Barta bounds for the 2sσ level of SN²²⁺ at R = 0.25

An electron in ℝ³ has H = −½Δ − 16/r_A − 7/r_B in atomic units, with A and B fixed 0.25 apart. With ξ = (r_A+r_B)/0.25 and η = (r_B−r_A)/0.25, 2sσ is f(ξ)g(η), where f has one node and g has no node. We enclose its energy E without any integral.

Bounds are rounded outwards (lower ones down, upper ones up). Gaps come from the printed bounds.

For E = −32p², 2r_Ar_B(H−E) acts on fg as the sum of
X = −(ξ²−1)∂² − 2ξ∂ + p²(ξ²−1) − 5.75ξ and Y = −(1−η²)∂² + 2η∂ + p²(1−η²) − 2.25η.
X's second eigenvalue α and Y's lowest β grow with p and cancel at 2sσ, so α + β ≥ 0 at some p proves E ≥ −32p². Barta's inequality, applied between the nodes, keeps them within the ranges of Xf/f and Yg/g for trial functions with the right numbers of nodes. These ratios have poles unless Xf and Yg vanish at the nodes.

From below, take p = 1.24, t = (ξ−1)/(ξ+1) in [0,1), and f = (ξ+1)^(1.32) e^(−1.24ξ)h(t). Then Xf/f has the term (2.48×2.32 − 5.75)ξ ≥ 0.0036, and the rest is −4.594 − 1.742t − [t(1−t)²h″ + (1 − 4.32t − 1.64t²)h′]/h. Put h = (t−0.215)exp(∫v dt) with v ≈ 0.017, which makes Xf vanish at 0.215. That makes the rest
0.040 + 0.035t − 0.006t² − 0.0003t³,
which runs from 0.040 at t = 0 to 0.069 at 1. Adding the ξ term's 0.0036, α ≥ 0.04.
Put g = exp(∫v dη) with v = 1.12. Then Yg/g = 1.538 − 2.25η − 1.538η² − (1−η²)(1.254) + 2η(1.12)
= 0.283 − 0.01η − 0.283η²,
whose turning and end values are 0.010 at η = −1, 0.283 at −0.02 and −0.010 at 1. So β ≥ −0.01, α + β ≥ 0.03, and E ≥ −32(1.24)² ≥ −49.3. Here and below, coefficients are shown rounded, but each step and value uses the exact ones.

From above, take p = 1.222, and f = (ξ+1)^(1.352) e^(−1.222ξ)h(t). Then Xf/f has the term (2.444×2.352 − 5.75)ξ ≤ −0.001712, and the rest is −4.6563 − 1.8279t − [t(1−t)²h″ + (1 − 4.184t − 1.704t²)h′]/h. Put h = (t−0.2203)exp(∫v dt) with v ≈ 0.0166, which makes Xf vanish at 0.2203. That makes the rest
−0.1336 + 0.0040t − 0.0044t² − 0.0003t³,
whose turning and end values are −0.1336 at t = 0, −0.1327 at 0.44 and −0.1342 at 1. Adding the ξ term's −0.001712, α ≤ −0.134.
Put g = exp(∫v dη) with v = 1.185. Then Yg/g = 1.4933 − 2.25η − 1.4933η² − (1−η²)(1.4042) + 2η(1.185)
= 0.0891 + 0.12η − 0.0891η²,
whose turning and end values are −0.1200 at η = −1, 0.1295 at 0.67 and 0.1200 at 1. So β ≤ 0.130, α + β ≤ −0.004, and E ≤ −32(1.222)² ≤ −47.78.

At p = 1.24, α's floor 0.04 becomes −0.97 with the node 0.215 at 0.205 and −0.35 with the node 0.215 at 0.225. At p = 1.24, β's floor −0.01 becomes −2.25 without the coefficient 1.12. Without (ξ+1)^(1.32), Xf/f would fall like −3.27ξ and give no bound.

Tuning p, the nodes and the polynomials in the two exponents, of the listed degrees in t and η, gives these bounds on E. It starts from a fit to the finite-difference results below. The slack is how far the floors lie under α and β at the true p.
degrees | lower | upper | gap/(−E) | slack under α, β | time
1, 0 | −68.2 | −34.3 | 71% | 0.0007, 2 | 50 ms
1, 1 | −48.80 | −47.82 | 2.0% | 0.0007, 0.1 | 50 ms
2, 2 | −48.04 | −47.89 | 0.31% | 3×10⁻⁵, 0.02 | 60 ms
2, 3 | −47.942 | −47.911 | 0.065% | 3×10⁻⁵, 0.003 | 60 ms
3, 4 | −47.9227 | −47.9171 | 0.012% | 1×10⁻⁶, 0.0005 | 70 ms
4, 6 | −47.919327 | −47.919228 | 0.00021% | <10⁻⁶, 8×10⁻⁶ | 80 ms

Finite differences, uncertified, give E ≈ −47.9193 and α = −β ≈ −0.1181, with f vanishing at t ≈ 0.220.